Delsarte–Yudin bounds for 8 particles on the sphere S² with the soft-core repulsion 1/(1 + r⁶)

N = 8 classical particles lie on the unit sphere in ℝ³, and r is the chord between two. The energy E sums 1/(1 + r⁶) over all 28 pairs, and E₀ is its minimum. Particles may coincide.

Bounds are rounded outwards (lower ones down, upper ones up). Gaps and the slack on the trial come from the printed bounds.

Write 1/(1 + r⁶) as f(t), with t = x·y = 1 − r²/2. The zonal polynomials of S² are P₁ = t, P₂ = (3t² − 1)/2, P₃ = (5t³ − 3t)/2, P₄ = (35t⁴ − 30t² + 3)/8, P₅ = (63t⁵ − 70t³ + 15t)/8, … By the addition theorem, each structure factor S_k = 1 + (1/4) Σ_pairs P_k(t) is a sum of squares. For h = Σ c_k P_k,
E = 32 c₀ − 4 h(1) + Σ_pairs (f − h) + 4 Σ_(k≥1) c_k S_k,
so E₀ ≥ 32 c₀ − 4 h(1) if h ≤ f and c₁, c₂, … ≥ 0. Numerically f = 0.295 + 0.524 P₁ + 0.325 P₂ + 0.0434 P₃ − 0.0980 P₄ − 0.0946 P₅ − 0.0353 P₆ + … The negative P₄ term rules out h = f.

Linear programs find h, and interval arithmetic proves h ≤ f. The dual optimum (uncertified) gives a particle w partners at each contact point t, and its first negative S_k shows the least degree worth trying next.
degree | t (w) with w ≥ 0.01 | f(t) | lower bound | next S_k ≤ −0.002 (k ≤ 30) | seconds
1 | −0.143 (7) | 0.077 | 2.16 | S₂ = −2.3 | 0.03
2 | −1 (1.6), 0.111 (5.4) | 0.015, 0.151 | 3.361 | S₃ = −1.5 | 0.04
3 | −0.885 (1.8), 0.069 (5), 1 (0.24) | 0.018, 0.134, 1 | 3.760 | S₆ = −0.72 | 0.04
6 | −1 (0.65), −0.827 (1.1), 0.057 (5), 1 (0.26) | 0.015, 0.02, 0.13, 1 | 3.766 | S₁₁ = −0.44 | 0.04
11 | −0.988 (0.78), −0.816 (0.95), 0.055 (5), 1 (0.26) | 0.016, 0.02, 0.129, 1 | 3.766 | – | 0.05

The best of 300 descents has, numerically, the point group D4d and the same distances around every particle. Its pairs lie at t = −0.797 (×8), −0.384 (×4), 0.181 (×8), 0.308 (×8), where f = 0.02108, 0.04503, 0.1855, 0.2739 (at the unrounded t). Its S_k start 0, 0.012, 0, 1.1, 2.8, 0.55. Its verified energy gives 3.766 ≤ E₀ ≤ 4.025. Relative to the upper bound, the gap is 46% at degree 1, 16% at 2, 6.6% at 3, 6.4% at 6 and 6.4% at 11.

A short certificate is exactly
h = 0.2422 + 0.423 P₁ + 0.264 P₂ + 0.07 P₃,
with h ≤ f proved on 14 subintervals. It has h(1) = 0.9992 against f(1) = 1, so E₀ ≥ 3.753. Its slack on the trial is 0.272. From unrounded values, S₂ supplies 4.5% of that. The table shares out the rest, assigning the trial's pairs to the nearest local minimum of f − h.
t | P₁, P₂, P₃ | f | h | pairs | share of slack
−0.887 | −0.887, 0.68, −0.414 | 0.0183 | 0.0176 | 8 | 4.1%
0.071 | 0.071, −0.492, −0.106 | 0.1349 | 0.1348 | 20 | 91.4%
1 | 1, 1, 1 | 1.0000 | 0.9992 | 0 | 0%

The same h gives E₀ ≥ 0.1211N² − 0.4996N for every N.
N | lower | trial's sites × occupancy | upper
6 | 1.3620 | 6×1 | 1.3795
7 | 2.436 | 7×1 | 2.604
8 | 3.753 | 8×1 | 4.025
9 | 5.312 | 2×2 + 5×1 | 5.762
10 | 7.114 | 4×2 + 2×1 | 7.636